# A lower bound on the energy of every unrestricted Hartree–Fock determinant with a given spin projection: one N–N π bond and one lone pair of the molecule N=NC(=O)CCl with its N1–N2 bond stretched to 1.40 Å

The molecule C₂H₃ClN₂O (SMILES N=NC(=O)CCl, with its heavy atoms numbered from the left), with its N1–N2 bond stretched from 1.20 to 1.40 Å. We keep 4 electrons in 3 localized RHF/6-31G* orbitals, and freeze the other 50. Filled in the mean field: 1 = sp(N2), 2 = π(N1–N2). Empty: 3 = π*(N1–N2).

H = Σ h_pq E_pq + ½ Σ (pq|rs) (E_pq E_rs − δ_qr E_ps), where E_pq = a†_p↑ a_q↑ + a†_p↓ a_q↓. It is defined by these rounded integrals, in units of 10 millihartree, with h_pq = h_qp and (pq|rs) = (qp|rs) = (rs|pq). Any others are zero.
h11 = −222, h22 = −187, h33 = −168, h23 = 29
(11|11) = 73, (11|22) = 45, (11|33) = 48, (22|22) = 50, (22|33) = 52, (33|33) = 56
(12|12) = 3, (13|13) = 4, (23|23) = 18
(11|23) = −16, (22|23) = −1
(12|13) = −3

Proved bounds are rounded outwards, and the gaps between them come from the printed numbers. Means, estimates and other approximate numbers below are rounded one at a time, so a list of them can miss its exact total in the last digit, and one that shows as zero may just be small.

Let E be the lowest energy of any single determinant with two up and two down electrons, whose orbitals are real combinations of these and may differ between the spins. A self-consistent field calculation finds only a stationary point. The aim is to prove how far below it the global minimum can be.

## The energy as a quadratic polynomial

A determinant is described by a density matrix γ for each spin, which is symmetric, has γ² = γ, and has the number of electrons as its trace. The mean-field determinant |220⟩ has the energy −521. If δ↑ and δ↓ are the changes in γ from it, and δ is their sum, the energy changes by exactly
Σ_σ tr F_σ δ_σ + ½ Σ (pq|rs) δ_pq δ_rs − ½ Σ_σ Σ (pr|qs) δ_σpq δ_σrs.
Its Fock matrix F_σpq = h_pq + Σ (pq|rs)(γ↑ + γ↓)_rs − Σ (pr|qs) γ_σrs is
for both spins: F11 = −62, F22 = −50, F33 = 10, F23 = −1
The exchange term makes this polynomial non-convex. But we may add Σ_σ tr Λ_σ (γ_σ² − γ_σ) for any symmetric matrices Λ, as that is zero for every determinant. It adds tr Λ δ² to the quadratic part. If that makes it positive definite, completing the square gives a lower bound. We settle for the first such bound that comes within 2 millihartree of our upper bound, if one does.

## The natural multipliers

To cancel the linear terms among the filled orbitals and among the empty ones, take Λ = γ (μ − F) γ + (1 − γ)(F − μ)(1 − γ), where μ is free because the trace of δ_σ is zero. That leaves only the elements of F between filled and empty orbitals, which vanish at a stationary point. Choose μ to make the quadratic part as positive as possible:
for both spins, μ = −11: Λ11 = 51, Λ22 = 39, Λ33 = 21

Two kinds of change are most likely to make the quadratic part negative, because they move the two spins oppositely and so cost no Coulomb energy. Let Δ = F_aa − F_ii, averaged over the spins that move. Rotating a filled orbital i towards an empty one a, with δ↑_ia = −δ↓_ia = x, gives 2x² (Δ − (ii|aa) − (ia|ia)). Moving occupation, with δ↑_aa = −δ↑_ii = −δ↓_aa = δ↓_ii = x, gives 2x² (Δ − ½ (ii|ii) − ½ (aa|aa) + (ia|ia)).

| i → a | Δ | bracket for rotating | bracket for moving occupation |
| --- | --- | --- | --- |
| 1 → 3 | 72 | 20 | 11.5 |
| 2 → 3 | 60 | −10 | 25 |

Here the quadratic part isn't positive. Its lowest eigenvalue, for tr δ↑² + tr δ↓² = 1, is about −5.2. For example, with the nonzero elements
δ↑23 = 1, δ↓23 = −1
it is −20. Either there is a lower determinant, or these multipliers are too weak to show that there isn't.

## A lower determinant

Going downhill numerically from 40 random starts, and keeping the lowest result, leads to these orbitals, as unnormalized combinations of orbitals 1 to 3:
for spin up: (1, 0, 0) and (0, 1, 0.41)
for spin down: (1, 0, 0) and (0, 1, −0.38)
Its occupations are about (2.00, 1.73, 0.27), and its mean of S² is about 0.47. Evaluating its energy exactly gives E ≤ −522.37, which is about 1.37 below the mean field.

Its Fock matrix, which the working uses unrounded, has these elements, apart from any that round to zero:
for spin up: F11 = −59.8, F22 = −44.2, F33 = 5.6, F23 = −24.8
for spin down: F11 = −63.9, F22 = −46.1, F33 = 6.3, F23 = 23.1

Use the same rule for Λ, about this determinant. Choose μ to make the quadratic part as positive as possible, and round:
for spin up, μ = −15: Λ11 = 44.8, Λ22 = 38.2, Λ33 = 32.1, Λ23 = 3
for spin down, μ = −23: Λ11 = 40.9, Λ22 = 32.6, Λ33 = 37.2, Λ23 = 2

An exact Cholesky factorization shows that the quadratic part is positive definite on traceless δ↑ and δ↓. Its lowest eigenvalue, for tr δ↑² + tr δ↓² = 1, is about 0.0084. Completing the square on the linear terms that remain puts the polynomial's minimum at most 0.02 below −522.37, so E ≥ −522.39.

## What correlation adds

Let E′ be the lowest energy of any state of 4 electrons.

H is small enough to diagonalize numerically, so we use the ground state and its energy to choose a short trial state, allowing up to six configurations and 20 determinants in all. For an upper bound, mix these configurations, where |220⟩ means a†_1↑ a†_1↓ a†_2↑ a†_2↓ acting on the vacuum, and so on:
φ1 = |220⟩
φ2 = |202⟩
The determinant |220⟩ has the energy −2·222 − 2·187 + 73 + 50 + 4·45 − 2·3 = −521. By the Slater–Condon rules, the lower triangle of ⟨φi|H + 521|φj⟩ is
φ1: 0
φ2: 18, 54
Take ψ′ = 10 φ1 − 3 φ2. Then ⟨ψ′|H + 521|ψ′⟩ = −594 and ⟨ψ′|ψ′⟩ = 109, so E′ ≤ −521 − 594/109 ≤ −526.44.

So no such determinant comes within 4.05 of the true energy.

## Result

So −522.39 ≤ E ≤ −522.37 is proved for this Hamiltonian. No such determinant is more than 0.02 below the one that was found.

# The same method for one N–N π bond and one lone pair of the molecule N=NC(=O)CCl with its N1–N2 bond stretched to 1.65 Å

The molecule C₂H₃ClN₂O (SMILES N=NC(=O)CCl, with its heavy atoms numbered from the left), with its N1–N2 bond stretched from 1.20 to 1.65 Å. We keep 4 electrons in 3 localized RHF/6-31G* orbitals, and freeze the other 50. Filled in the mean field: 1 = sp(N2), 2 = π(N1–N2). Empty: 3 = π*(N1–N2).

H = Σ h_pq E_pq + ½ Σ (pq|rs) (E_pq E_rs − δ_qr E_ps), where E_pq = a†_p↑ a_q↑ + a†_p↓ a_q↓. It is defined by these rounded integrals, in units of 10 millihartree, with h_pq = h_qp and (pq|rs) = (qp|rs) = (rs|pq). Any others are zero.
h11 = −220, h22 = −168, h33 = −170, h23 = 26
(11|11) = 75, (11|22) = 40, (11|33) = 51, (22|22) = 47, (22|33) = 48, (33|33) = 54
(12|12) = 3, (13|13) = 5, (23|23) = 18
(11|23) = −17, (22|23) = 3, (33|23) = −4
(12|13) = −4

Let E be the lowest energy of any single determinant with two up and two down electrons, whose orbitals are real combinations of these and may differ between the spins.

## The energy as a quadratic polynomial

The mean-field determinant |220⟩ has the energy −500.
Its Fock matrix F_σpq = h_pq + Σ (pq|rs)(γ↑ + γ↓)_rs − Σ (pr|qs) γ_σrs is
for both spins: F11 = −68, F22 = −44, F33 = 5, F23 = −1

## The natural multipliers

Choose μ to make the quadratic part as positive as possible:
for both spins, μ = −3: Λ11 = 65, Λ22 = 41, Λ33 = 8

| i → a | Δ | bracket for rotating | bracket for moving occupation |
| --- | --- | --- | --- |
| 1 → 3 | 73 | 17 | 13.5 |
| 2 → 3 | 49 | −17 | 16.5 |

Here the quadratic part isn't positive. Its lowest eigenvalue, for tr δ↑² + tr δ↓² = 1, is about −9.2. For example, with the nonzero elements
δ↑23 = 1, δ↓23 = −1
it is −34. Either there is a lower determinant, or these multipliers are too weak to show that there isn't.

## A lower determinant

Going downhill numerically from 40 random starts, and keeping the lowest result, leads to these orbitals, as unnormalized combinations of orbitals 1 to 3:
for spin up: (1, 0, 0) and (0, 1, 0.51)
for spin down: (1, 0, 0) and (0, 1, −0.57)
Its occupations are about (2.00, 1.55, 0.45), and its mean of S² is about 0.70. Evaluating its energy exactly gives E ≤ −503.79, which is about 3.79 below the mean field.

Its Fock matrix, which the working uses unrounded, has these elements, apart from any that round to zero:
for spin up: F11 = −59.3, F22 = −40.1, F33 = 3.7, F23 = −30.3
for spin down: F11 = −66.1, F22 = −34, F33 = −4.4, F23 = 25

With the same rule for Λ about this determinant, the best choice is μ = −10 for spin up and μ = −19 for spin down.

The quadratic part's lowest eigenvalue is then about −0.89, which isn't enough.

## Using the limits on the occupations

So far nothing says directly that each occupation lies between 0 and 1. The term (pp|pp) δ↑_pp δ↓_pp can then be negative even for a filled or an empty orbital, by taking one spin's occupation outside that range. But γ↑_pp γ↓_pp and (1 − γ↑_pp)(1 − γ↓_pp) are nonnegative, so we may subtract multiples of them, which cancels part of that term. Tuning for the most positive quadratic part, with a penalty on large multiples, finds no product of occupations worth subtracting here.

## Tuning all the multipliers

Large enough multipliers always make the quadratic part positive, but they leave a linear term, and completing the square then costs something. Tuning all the multipliers numerically for the best bound, with a safety margin so that the quadratic part stays positive when they are rounded, gives
for spin up: Λ11 = 49.4, Λ22 = 37.7, Λ33 = 28.6, Λ23 = 2
for spin down: Λ11 = 47, Λ22 = 34.8, Λ33 = 34.4, Λ23 = 3.8
with no products of occupations subtracted.

An exact Cholesky factorization shows that the quadratic part is positive definite on traceless δ↑ and δ↓. Its lowest eigenvalue, for tr δ↑² + tr δ↓² = 1, is about 0.16. Completing the square on the linear terms that remain puts the polynomial's minimum at most 0.88 below −503.79, so E ≥ −504.67.

That leaves room for a lower determinant, so we try 260 more random starts, but they do no better than the first 40.

## What correlation adds

Let E′ be the lowest energy of any state of 4 electrons.

H is small enough to diagonalize numerically, so we use the ground state and its energy to choose a short trial state, allowing up to six configurations and 20 determinants in all. For an upper bound, mix these configurations, where |2↑↓⟩ means a†_1↑ a†_1↓ a†_2↑ a†_3↓ acting on the vacuum, and so on:
φ1 = |220⟩
φ2 = |202⟩
φ3 = |2↑↓⟩ − |2↓↑⟩
The determinant |220⟩ has the energy −2·220 − 2·168 + 75 + 47 + 4·40 − 2·3 = −500. By the Slater–Condon rules, the lower triangle of ⟨φi|H + 500|φj⟩ is
φ1: 0
φ2: 18, 43
φ3: −2, −16, 74
Take ψ′ = 20 φ1 − 8 φ2 − φ3. Then ⟨ψ′|H + 500|ψ′⟩ = −3110 and ⟨ψ′|ψ′⟩ = 466, so E′ ≤ −500 − 3110/466 ≤ −506.67.

So no such determinant comes within 2 of the true energy.

## Result

So −504.67 ≤ E ≤ −503.79 is proved for this Hamiltonian. No such determinant is more than 0.88 below the one that was found.

# The same method for 5 electrons in 4 orbitals of NiNH₃⁺ with its Ni–N bond stretched to 2.25 Å

NiNH₃⁺, with its Ni–N bond stretched from 1.97 to 2.25 Å. Its heavy atoms lie along y. We keep 5 electrons in 4 localized ROHF/def2-SVP orbitals of the doublet, and freeze the other 32. Filled in the mean field: 1 = dxy(Ni), 2 = d(Ni). Half filled: 3 = dyz(Ni). Empty: 4 = s(Ni).

H = Σ h_pq E_pq + ½ Σ (pq|rs) (E_pq E_rs − δ_qr E_ps), where E_pq = a†_p↑ a_q↑ + a†_p↓ a_q↓. It is defined by these rounded integrals, in units of 10 millihartree, with h_pq = h_qp and (pq|rs) = (qp|rs) = (rs|pq). Any others are zero.
h11 = −429, h22 = −425, h33 = −424, h44 = −198, h14 = 2, h24 = 18
(11|11) = 97, (11|22) = 91, (11|33) = 90, (11|44) = 38, (22|22) = 96, (22|33) = 89, (22|44) = 38, (33|33) = 99, (33|44) = 38, (44|44) = 29
(12|12) = 2, (13|13) = 4, (14|14) = 1, (23|23) = 4, (24|24) = 1, (34|34) = 1
(11|24) = −5, (22|24) = −5, (33|24) = −4, (44|24) = −1

Let E be the lowest energy of any single determinant with three up and two down electrons, whose orbitals are real combinations of these and may differ between the spins.

## The energy as a quadratic polynomial

The mean-field determinant |22↑0⟩ has the energy −1229.
Its Fock matrix F_σpq = h_pq + Σ (pq|rs)(γ↑ + γ↓)_rs − Σ (pr|qs) γ_σrs is
for spin up: F11 = −66, F22 = −64, F33 = −74, F44 = −11, F14 = 2, F24 = −1
for spin down: F11 = −62, F22 = −60, F33 = 25, F44 = −10, F14 = 2, F24 = −1

## The natural multipliers

Choose μ to make the quadratic part as positive as possible:
for spin up, μ = −21: Λ11 = 45, Λ22 = 43, Λ33 = 53, Λ44 = 10
for spin down, μ = −18: Λ11 = 44, Λ22 = 42, Λ33 = 43, Λ44 = 8

When only one spin can move, either kind gives x² (Δ − (ii|aa) + (ia|ia)).

| i → a | Δ | bracket for rotating | bracket for moving occupation |
| --- | --- | --- | --- |
| 1 → 3, down only | 87 | 1 | 1 |
| 1 → 4 | 53.5 | 14.5 | −8.5 |
| 2 → 3, down only | 85 | 0 | 0 |
| 2 → 4 | 51.5 | 12.5 | −10 |
| 3 → 4, up only | 63 | 26 | 26 |

Here the quadratic part isn't positive. Its lowest eigenvalue, for tr δ↑² + tr δ↓² = 1, is about −5.5. For example, with the nonzero elements
δ↑11 = 1, δ↑22 = 1, δ↑33 = 1, δ↑44 = −3, δ↓11 = −1, δ↓22 = −1, δ↓33 = −1, δ↓44 = 3
it is −123. Either there is a lower determinant, or these multipliers are too weak to show that there isn't.

## A lower determinant

Going downhill numerically from 40 random starts, and keeping the lowest result, leads to these orbitals, as unnormalized combinations of orbitals 1 to 4:
for spin up: (1, 0, 0, −0.09), (0, 1, 0, 0.05) and (0, 0, 1, 0)
for spin down: (1, 0, 0, −0.11) and (0, 1, 0, 0.06)
Its occupations are about (1.98, 1.99, 1.00, 0.03), and its mean of S² is about 0.75. Evaluating its energy exactly gives E ≤ −1229.52, which is about 0.52 below the mean field.

Its Fock matrix, which the working uses unrounded, has these elements, apart from any that round to zero:
for spin up: F11 = −67.8, F22 = −65.8, F33 = −76.2, F44 = −11.6, F12 = −0.8, F14 = 5.1, F24 = −2.6
for spin down: F11 = −63.4, F22 = −61.6, F33 = 22.8, F44 = −10.8, F12 = −1.1, F14 = 5.9, F24 = −3

With the same rule for Λ about this determinant, the best choice is μ = −22 for spin up and μ = −19 for spin down.

The quadratic part's lowest eigenvalue is then about −4.8, which isn't enough.

## Using the limits on the occupations

Tuning for the most positive quadratic part, with a penalty on large multiples, and then rounding, subtract
(1 − γ↑22)(1 − γ↓22) + 39 γ↑44 γ↓44

With the same rule for Λ about this determinant, the best choice is μ = 8 for spin up and μ = −18 for spin down.

The quadratic part's lowest eigenvalue is then about −3.1, which isn't enough.

## Tuning all the multipliers

Tuning all the multipliers numerically for the best bound, with a safety margin so that the quadratic part stays positive when they are rounded, gives
for spin up: Λ11 = 67.3, Λ22 = 68.6, Λ33 = 68.2, Λ44 = −11.2, Λ12 = −0.1, Λ14 = −3.4, Λ24 = −5.3
for spin down: Λ11 = 45.8, Λ22 = 44.6, Λ33 = 42.6, Λ44 = 8.7, Λ12 = 0.3, Λ14 = −2.3, Λ24 = −4.7
and, in place of any earlier ones, the nonnegative products to subtract are 1.9(1 − γ↑11)(1 − γ↓11) + 1.6(1 − γ↑22)(1 − γ↓22) + 51.1 γ↑44 γ↓44.

An exact Cholesky factorization shows that the quadratic part is positive definite on traceless δ↑ and δ↓. Its lowest eigenvalue, for tr δ↑² + tr δ↓² = 1, is about 0.22. Completing the square on the linear terms that remain puts the polynomial's minimum at most 0.66 below −1229.52, so E ≥ −1230.18.

That leaves room for a lower determinant, so we try 260 more random starts, but they do no better than the first 40.

## Result

So −1230.18 ≤ E ≤ −1229.52 is proved for this Hamiltonian. No such determinant is more than 0.66 below the one that was found.

# The same method for 5 electrons in 4 orbitals of NiNH₃⁺ with its Ni–N bond stretched to 3.05 Å

NiNH₃⁺, with its Ni–N bond stretched from 1.97 to 3.05 Å. Its heavy atoms lie along y. We keep 5 electrons in 4 localized ROHF/def2-SVP orbitals of the doublet, and freeze the other 32. Filled in the mean field: 1 = dxy(Ni), 2 = d(Ni). Half filled: 3 = dyz(Ni). Empty: 4 = s(Ni).

H = Σ h_pq E_pq + ½ Σ (pq|rs) (E_pq E_rs − δ_qr E_ps), where E_pq = a†_p↑ a_q↑ + a†_p↓ a_q↓. It is defined by these rounded integrals, in units of 10 millihartree, with h_pq = h_qp and (pq|rs) = (qp|rs) = (rs|pq). Any others are zero.
h11 = −433, h22 = −429, h33 = −428, h44 = −201, h24 = 3
(11|11) = 97, (11|22) = 92, (11|33) = 91, (11|44) = 37, (22|22) = 96, (22|33) = 89, (22|44) = 37, (33|33) = 99, (33|44) = 37, (44|44) = 28
(12|12) = 3, (13|13) = 4, (14|14) = 1, (23|23) = 4, (24|24) = 1, (34|34) = 1
(11|24) = −1, (22|24) = −1, (33|24) = −1

Let E be the lowest energy of any single determinant with three up and two down electrons, whose orbitals are real combinations of these and may differ between the spins.

## The energy as a quadratic polynomial

The mean-field determinant |22↑0⟩ has the energy −1245.
Its Fock matrix F_σpq = h_pq + Σ (pq|rs)(γ↑ + γ↓)_rs − Σ (pr|qs) γ_σrs is
for spin up: F11 = −68, F22 = −67, F33 = −76, F44 = −19, F24 = −1
for spin down: F11 = −64, F22 = −63, F33 = 23, F44 = −18, F24 = −1

## The natural multipliers

Choose μ to make the quadratic part as positive as possible:
for spin up, μ = −27: Λ11 = 41, Λ22 = 40, Λ33 = 49, Λ44 = 8
for spin down, μ = −24: Λ11 = 40, Λ22 = 39, Λ33 = 47, Λ44 = 6

| i → a | Δ | bracket for rotating | bracket for moving occupation |
| --- | --- | --- | --- |
| 1 → 3, down only | 87 | 0 | 0 |
| 1 → 4 | 47.5 | 9.5 | −14 |
| 2 → 3, down only | 86 | 1 | 1 |
| 2 → 4 | 46.5 | 8.5 | −14.5 |
| 3 → 4, up only | 57 | 21 | 21 |

Here the quadratic part isn't positive. Its lowest eigenvalue, for tr δ↑² + tr δ↓² = 1, is about −7.6. For example, with the nonzero elements
δ↑11 = −1, δ↑22 = −1, δ↑33 = −1, δ↑44 = 3, δ↓11 = 1, δ↓22 = 1, δ↓33 = 1, δ↓44 = −3
it is −166. Either there is a lower determinant, or these multipliers are too weak to show that there isn't.

## A lower determinant

Going downhill numerically from 40 random starts, and keeping the lowest result, leads to these orbitals, as unnormalized combinations of orbitals 1 to 4:
for spin up: (1, 0, 0, 0), (0, 1, 0, 0.06) and (0, 0, 1, 0)
for spin down: (1, 0, 0, 0) and (0, 1, 0, 0.09)
Its occupations are about (2.00, 1.99, 1.00, 0.01), and its mean of S² is about 0.75. Evaluating its energy exactly gives E ≤ −1245.15, which is about 0.15 below the mean field.

Its Fock matrix, which the working uses unrounded, has these elements, apart from any that round to zero:
for spin up: F11 = −68.9, F22 = −67.5, F33 = −76.9, F44 = −19.2, F24 = −3
for spin down: F11 = −64.9, F22 = −63, F33 = 22.1, F44 = −18.3, F24 = −4.1

With the same rule for Λ about this determinant, the best choice is μ = −27 for spin up and μ = −24 for spin down.

The quadratic part's lowest eigenvalue is then about −7.2, which isn't enough.

## Using the limits on the occupations

Tuning for the most positive quadratic part, with a penalty on large multiples, and then rounding, subtract
4(1 − γ↑22)(1 − γ↓22) + 48 γ↑44 γ↓44

With the same rule for Λ about this determinant, the best choice is μ = −5 for spin up and μ = −19 for spin down.

The quadratic part's lowest eigenvalue is then about −1.8, which isn't enough.

## Tuning all the multipliers

Tuning all the multipliers numerically for the best bound, with a safety margin so that the quadratic part stays positive when they are rounded, gives
for spin up: Λ11 = 65.7, Λ22 = 64.1, Λ33 = 65.1, Λ44 = −13.7, Λ24 = 1.7
for spin down: Λ11 = 45.6, Λ22 = 44.7, Λ33 = 43.1, Λ44 = 3.5, Λ24 = 0.3
and, in place of any earlier ones, the nonnegative products to subtract are 2.5(1 − γ↑11)(1 − γ↓11) + 51.2 γ↑44 γ↓44.

An exact Cholesky factorization shows that the quadratic part is positive definite on traceless δ↑ and δ↓. Its lowest eigenvalue, for tr δ↑² + tr δ↓² = 1, is about 0.073. Completing the square on the linear terms that remain puts the polynomial's minimum at most 0.65 below −1245.15, so E ≥ −1245.80.

That leaves room for a lower determinant, so we try 260 more random starts, but they do no better than the first 40.

## Result

So −1245.80 ≤ E ≤ −1245.15 is proved for this Hamiltonian. No such determinant is more than 0.65 below the one that was found.

# The same method for 5 electrons in 4 orbitals of NiNH₃⁺ with its Ni–N bond stretched to 3.55 Å

NiNH₃⁺, with its Ni–N bond stretched from 1.97 to 3.55 Å. Its heavy atoms lie along y. We keep 5 electrons in 4 localized ROHF/def2-SVP orbitals of the doublet, and freeze the other 32. Filled in the mean field: 1 = dxy(Ni), 2 = d(Ni). Half filled: 3 = dyz(Ni). Empty: 4 = s(Ni).

H = Σ h_pq E_pq + ½ Σ (pq|rs) (E_pq E_rs − δ_qr E_ps), where E_pq = a†_p↑ a_q↑ + a†_p↓ a_q↓. It is defined by these rounded integrals, in units of 10 millihartree, with h_pq = h_qp and (pq|rs) = (qp|rs) = (rs|pq). Any others are zero.
h11 = −434, h22 = −431, h33 = −429, h44 = −203
(11|11) = 97, (11|22) = 92, (11|33) = 91, (11|44) = 37, (22|22) = 96, (22|33) = 89, (22|44) = 37, (33|33) = 99, (33|44) = 37, (44|44) = 28
(12|12) = 3, (13|13) = 4, (14|14) = 1, (23|23) = 4, (24|24) = 1, (34|34) = 1

Let E be the lowest energy of any single determinant with three up and two down electrons, whose orbitals are real combinations of these and may differ between the spins.

## The energy as a quadratic polynomial

The mean-field determinant |22↑0⟩ has the energy −1252.
Its Fock matrix F_σpq = h_pq + Σ (pq|rs)(γ↑ + γ↓)_rs − Σ (pr|qs) γ_σrs is
for spin up: F11 = −69, F22 = −69, F33 = −77, F44 = −21
for spin down: F11 = −65, F22 = −65, F33 = 22, F44 = −20

## The natural multipliers

Choose μ to make the quadratic part as positive as possible:
for spin up, μ = −29: Λ11 = 40, Λ22 = 40, Λ33 = 48, Λ44 = 8
for spin down, μ = −25: Λ11 = 40, Λ22 = 40, Λ33 = 47, Λ44 = 5

| i → a | Δ | bracket for rotating | bracket for moving occupation |
| --- | --- | --- | --- |
| 1 → 3, down only | 87 | 0 | 0 |
| 1 → 4 | 46.5 | 8.5 | −15 |
| 2 → 3, down only | 87 | 2 | 2 |
| 2 → 4 | 46.5 | 8.5 | −14.5 |
| 3 → 4, up only | 56 | 20 | 20 |

Here the quadratic part isn't positive. Its lowest eigenvalue, for tr δ↑² + tr δ↓² = 1, is about −7.7. For example, with the nonzero elements
δ↑11 = −1, δ↑22 = −1, δ↑33 = −1, δ↑44 = 3, δ↓11 = 1, δ↓22 = 1, δ↓33 = 1, δ↓44 = −3
it is −176. Either there is a lower determinant, or these multipliers are too weak to show that there isn't.

Going downhill numerically from 40 random starts finds nothing that is even a millihartree lower.

## Using the limits on the occupations

Tuning for the most positive quadratic part, with a penalty on large multiples, and then rounding, subtract
42 γ↑44 γ↓44

With the same rule for Λ about this determinant, the best choice is μ = −6 for spin up and μ = −20 for spin down.

The quadratic part's lowest eigenvalue is then about −0.74, which isn't enough.

## Tuning all the multipliers

Tuning all the multipliers numerically for the best bound, with a safety margin so that the quadratic part stays positive when they are rounded, gives
for spin up: Λ11 = 64.7, Λ22 = 63.9, Λ33 = 63.9, Λ44 = −13.8
for spin down: Λ11 = 45.5, Λ22 = 45.9, Λ33 = 43.3, Λ44 = 2.1
and, in place of any earlier ones, the nonnegative products to subtract are 2.2(1 − γ↑11)(1 − γ↓11) + 50.9 γ↑44 γ↓44.

An exact Cholesky factorization shows that the quadratic part is positive definite on traceless δ↑ and δ↓. Its lowest eigenvalue, for tr δ↑² + tr δ↓² = 1, is about 0.077. Completing the square on the linear terms that remain puts the polynomial's minimum at most 0.68 below −1252, so E ≥ −1252.68.

That leaves room for a lower determinant, so we try 260 more random starts, but they do no better than the first 40.

## Result

So −1252.68 ≤ E ≤ −1252.00 is proved for this Hamiltonian. No such determinant is more than 0.68 below the mean-field one.